Torsional levels of 1,1-dibromo-2,2-difluoroethane

Let φ be the H–C–C–H dihedral angle of 1,1-dibromo-2,2-difluoroethane (SMILES FC(F)C(Br)Br). In cm⁻¹, on 2π-periodic functions,

H = −F d²/dφ² + V, F = 0.349, V = 1168 + 462 cos φ + 300 cos 2φ + 1030 cos 3φ + 21 cos 4φ − 3 cos 5φ.

V was fitted to MP2/def2-TZVP energies along a relaxed scan (rms error 10 cm⁻¹), and F to the inverse reduced moment of inertia; the rounded numbers define H. Let E₀ < E₁ < … be the levels whose states are even in φ. Bound the ground level E₀ and the spacings above it, and find what they prove about the shape of 1,1-dibromo-2,2-difluoroethane. All claims are about this model, not about experiment.

Bounds, including derived ones, the tabulated min U and any figure marked "at least", are rounded outwards (lower ones down, upper ones up). Percentages come from the printed numbers.

Between 0° and 180°, V peaks at 0° (2978.0) and 120° (1808.1). The well at 65° has V = 169.405 and V″ = 9647.20, so its harmonic quantum is √(2·0.349·9647.20) = 82.059 and its harmonic ground level 210.435. The well at 180° has V = 0.000 and V″ = 8121.00, so its harmonic quantum is √(2·0.349·8121.00) = 75.289 and its harmonic ground level 37.645.

For any S(φ), Barta's inequality with exp S gives E₀ ≥ min U, where U = V − 0.349(S″ + S′²). A cosine series S makes U a polynomial in cos φ, whose minimum is checked by Sturm's theorem.

S = −23 cos φ gives U ≈ 1075.7 + 454.0 cos φ + 392.3 cos 2φ + 1030.0 cos 3φ + 21.0 cos 4φ − 3.0 cos 5φ, with the minima 13.4 at 66° and 8.0 at 180°.

S = −43.44 cos φ + 15.955 cos 2φ gives a U with the minima 37.5046 at 71° and 37.4184 at 176°.

S = −43.34055 cos φ + 18.9909495 cos 2φ + 1.3329313 cos 3φ gives a U with the minima 47 at 76°, 37.450480 at 173° and 37.450480 at 180°.

cosines in S | best min U found | distance to the upper bound 37.450540, relative to the zero-point energy 37.5 | time
1 | 8.0 | 79% | 80 ms
2 | 37.418 | 0.087% | 100 ms
3 | 37.450480 | 0.00016% | 200 ms

Excited levels need another argument. Keep cos mφ for m ≤ M. Within the omitted waves H ≥ 0.349m², and only the first 5 of them couple back, so a finite matrix bounds every level from below. That floor passes E₂ only from m ≈ √(210.2/0.349) = 24.5. The upper ends are Ritz values, and the results after this table use M = 60.

M | E₀ | E₂ | time
12 | [−271, 61] | [−110, 398] | 10 ms
24 | [−112, 38] | [41, 212] | 20 ms
36 | [37.4478, 37.4513] | [185, 211] | 30 ms
48 | [37.450539, 37.450540] | [210.228367, 210.228370] | 50 ms
60 | [37.450539, 37.450540] | [210.228368, 210.228369] | 70 ms

In this table Barta's bound with 3 cosines is passed at M = 48. The lowest harmonic level, 37.645, is too high by at least 0.19.

With E₁ in [185.6764, 185.6765], the spacing E₁ − E₀ is 148.22 to 148.23. The same truncation works in the other sector, where the bounds are subtracted before rounding. Among sin mφ, the lowest level is 74.508 to 74.509 above E₀. E₀ is about 1770.6 below the lowest peak, at 120°.

Which levels belong to the well at 65°? A Ritz vector's residual, over the certified distance to the neighbouring levels, bounds the error in any probability (Davis–Kahan), here by 7×10⁻⁵. The weights from 0° to 120°, with its symmetric images, are:

level | energy | weight
E₀ | [37.450539, 37.450540] | ≤ 0.001
E₁ | [185.6764, 185.6765] | ≤ 0.001
E₂ | [210.228368, 210.228369] | ≥ 0.999

So E₂ is the first of these levels to lie mostly in that range, and it is below the well's rim, 1808.1. That conformer of 1,1-dibromo-2,2-difluoroethane is 172.77 to 172.78 cm⁻¹ above the ground level. Against the well at 180°, the minima alone would say 169.41, and the harmonic levels 172.79.

Gaps and ratios use the printed bounds unless stated. Intermediate decimals and uncertified values are each rounded from full precision, but the harmonic levels and the differences between wells use the printed ones.